A sum of squares for a Heisenberg magnet on a strip of three triangles

Site i has spin sᵢ and spin vector Sᵢ (ħ = 1). Enclose the lowest eigenvalue E₀ of
  (a) H = 3S₁·S₂ + 2S₁·S₃ + 2S₂·S₃ + S₂·S₄ + 2S₃·S₄ + 2S₃·S₅ + 3S₄·S₅, with all spins 1/2
  (b) H = S₁·S₂ + S₁·S₃ + S₂·S₃ + 3S₂·S₄ + S₃·S₄ + S₃·S₅ + S₄·S₅, with all spins 1/2
  (c) H = −S₁·S₂ + 3S₁·S₃ + 3S₂·S₃ + 3S₂·S₄ + 3S₃·S₄ + 3S₃·S₅ − S₄·S₅, with all spins 1/2

Bounds are rounded outwards (lower ones down, upper ones up). Percentages come from the rounded numbers as printed.

(a) The aim is to write the energy as a constant plus squares A†A, whose means cannot be negative. Write [i j] for 4Sᵢ·Sⱼ. For spins ½, [i j]² = 3 − 2[i j] and [i j][j k] + [j k][i j] = 2[i k]. H is unchanged by the site permutation (1 5)(2 4). Average the ground state over the group that this generates, and write ≃ between operators that then have equal means. Let K = 4H ≃ 6[1 2] + 4[1 3] + 4[2 3] + [2 4], and take
  A₁ = 6 + [2 4] + 2[4 5]
    A₁² = 51 + 10[2 4] + 16[4 5] + 4[2 5] ≃ 51 + 10[2 4] + 16[1 2] + 4[1 4]
  A₂ = 9 + 2[3 4] + 2[3 5] + 3[4 5]
    A₂² = 132 + 40[3 4] + 40[3 5] + 44[4 5] ≃ 132 + 40[2 3] + 40[1 3] + 44[1 2]
Let W = A₁² + A₂², and compare it with the energy term by term:
operator | coefficient in W | in 10K
[1 2] | 16 + 44 = 60 | 60
[1 3] | 40 | 40
[2 3] | 40 | 40
[2 4] | 10 | 10
[1 4] | 4 | 0
1 | 51 + 132 = 183 | 0
So 10K ≃ W − 183 − 4[1 4]. As ⟨W⟩ ≥ 0 and each bracket is −3 or 1, 4E₀ ≥ (−183 − 4)/10 = −187/10 = −18.7.

For an upper bound, take the state with
  the singlets S₁·S₂ = S₄·S₅ = −3/4
  S₃ᶻ = 1/2
A bond between separate factors of the state gives ⟨Sᵢᶻ⟩⟨Sⱼᶻ⟩. This gives ⟨H⟩ = 3·(−3/4) + 3·(−3/4) = −9/2 = −4.5.

Hence −4.675 ≤ E₀ ≤ −4.5, a gap of 3.9% of the trial energy's depth below the spectrum's mean (at 0). Numerically (uncertified) E₀ ≈ −4.5339, so the lower bound has 81% of the slack.

(b) Average as before. Let K = 4H ≃ 2[1 2] + 2[1 3] + 2[2 3] + 3[2 4], and take
  A₁ = 4 + [1 3] + [2 3] + [3 4] + [3 5]
    A₁² = 28 + 6[1 3] + 6[2 3] + 6[3 4] + 6[3 5] + 2[1 2] + 2[1 4] + 2[1 5] + 2[2 4] + 2[2 5] + 2[4 5] ≃ 28 + 12[1 3] + 12[2 3] + 4[1 2] + 4[1 4] + 2[1 5] + 2[2 4]
  A₂ = 12 − [1 4] + 4[2 4] + 2[4 5]
    A₂² = 207 − 26[1 4] + 64[2 4] + 40[4 5] − 8[1 2] − 4[1 5] + 16[2 5] ≃ 207 − 10[1 4] + 64[2 4] + 32[1 2] − 4[1 5]
Let W = 4A₁² + A₂²:
operator | in W | in 24K
[1 2] | 4·4 + 32 = 48 | 48
[1 3] | 4·12 = 48 | 48
[2 3] | 4·12 = 48 | 48
[2 4] | 4·2 + 64 = 72 | 72
[1 4] | 4·4 − 10 = 6 | 0
[1 5] | 4·2 − 4 = 4 | 0
1 | 4·28 + 207 = 319 | 0
So 24K ≃ W − 319 − 6[1 4] − 4[1 5]. Thus 4E₀ ≥ (−319 − 6 − 4)/24 = −329/24 ≥ −13.7084.

For an upper bound, take 4a − 3b − c, where a = (1,3)(2,4), b = (2,4)(3,5), c = (1,5)(2,3) are products of singlets (↑↓ − ↓↑)/√2, with the free spin up. Between two of them, Sᵢ·Sⱼ is −3/4 or 3/4 times the overlap if their bonds link i to j in an odd or even number of steps, and otherwise 0. So
  ⟨a|H|a⟩ = (3/4)(−1 − 3) = −3
  ⟨a|b⟩ = −1/2, ⟨a|H|b⟩ = (−3/8)(−1 − 3 − 1) = 15/8
  ⟨a|c⟩ = 1/4, ⟨a|H|c⟩ = (3/16)(1 − 1 − 1 − 3 + 1 + 1 + 1) = −3/16
  ⟨b|H|b⟩ = (3/4)(−3 − 1) = −3
  ⟨b|c⟩ = 1/4, ⟨b|H|c⟩ = (3/16)(−1 + 1 − 1 − 3 + 1 − 1 − 1) = −15/16
  ⟨c|H|c⟩ = (3/4)(−1) = −3/4
and ⟨H⟩ = [16·(−3) − 24·(15/8) − 8·(−3/16) + 9·(−3) + 6·(−15/16) − 3/4]/[16 − 24·(−1/2) − 8·(1/4) + 9 + 6·(1/4) + 1] = −3.33.

Hence −3.4271 ≤ E₀ ≤ −3.33, a gap of 2.9% of the trial energy's depth below the spectrum's mean (at 0). Numerically E₀ ≈ −3.3311, so the lower bound has 99% of the slack.

(c) Average as before. Let K = 4H ≃ −2[1 2] + 6[1 3] + 6[2 3] + 3[2 4], and take
  A₁ = 4 + [1 3] + [2 3] + [3 4] + [3 5]
    A₁² = 28 + 6[1 3] + 6[2 3] + 6[3 4] + 6[3 5] + 2[1 2] + 2[1 4] + 2[1 5] + 2[2 4] + 2[2 5] + 2[4 5] ≃ 28 + 12[1 3] + 12[2 3] + 4[1 2] + 4[1 4] + 2[1 5] + 2[2 4]
  A₂ = 7 − 2[1 5] + 2[2 4] − 5[2 5] − 8[4 5]
    A₂² = 340 − 36[1 5] + 100[2 4] − 152[2 5] − 260[4 5] − 8[1 5][2 4] + 20[1 2] + 32[1 4] ≃ 340 − 36[1 5] + 100[2 4] − 120[1 4] − 240[1 2] − 8[1 5][2 4]
Let W = 30A₁² + A₂²:
operator | in W | in 60K
[1 2] | 30·4 − 240 = −120 | −120
[1 3] | 30·12 = 360 | 360
[2 3] | 30·12 = 360 | 360
[2 4] | 30·2 + 100 = 160 | 180
[1 4] | 30·4 − 120 = 0 | 0
[1 5] | 30·2 − 36 = 24 | 0
[1 5][2 4] | −8 | 0
1 | 30·28 + 340 = 1180 | 0
So 60K ≃ W − 1180 + 20[2 4] − 24[1 5] + 8[1 5][2 4]. Thus 4E₀ ≥ (−1180 − 60 − 24 − 24)/60 = −322/15 ≥ −21.4667.

For an upper bound, take −3a + 4b − c, where a = (1,3)(2,4), b = (2,4)(3,5), c = (1,5)(2,3). So
  ⟨a|H|a⟩ = (3/4)(−3 − 3) = −9/2
  ⟨a|b⟩ = −1/2, ⟨a|H|b⟩ = (−3/8)(−3 − 3 − 3) = 27/8
  ⟨a|c⟩ = 1/4, ⟨a|H|c⟩ = (3/16)(−1 − 3 − 3 − 3 + 3 + 3 − 1) = −15/16
  ⟨b|H|b⟩ = (3/4)(−3 − 3) = −9/2
  ⟨b|c⟩ = 1/4, ⟨b|H|c⟩ = (3/16)(1 + 3 − 3 − 3 + 3 − 3 + 1) = −3/16
  ⟨c|H|c⟩ = (3/4)(−3) = −9/4
and ⟨H⟩ = [9·(−9/2) − 24·(27/8) + 6·(−15/16) + 16·(−9/2) − 8·(−3/16) − 9/4]/[9 − 24·(−1/2) + 6·(1/4) + 16 − 8·(1/4) + 1] = −5.33.

Hence −5.3667 ≤ E₀ ≤ −5.33, a gap of 0.69% of the trial energy's depth below the spectrum's mean (at 0). Numerically E₀ ≈ −5.3311, so the lower bound has 97% of the slack.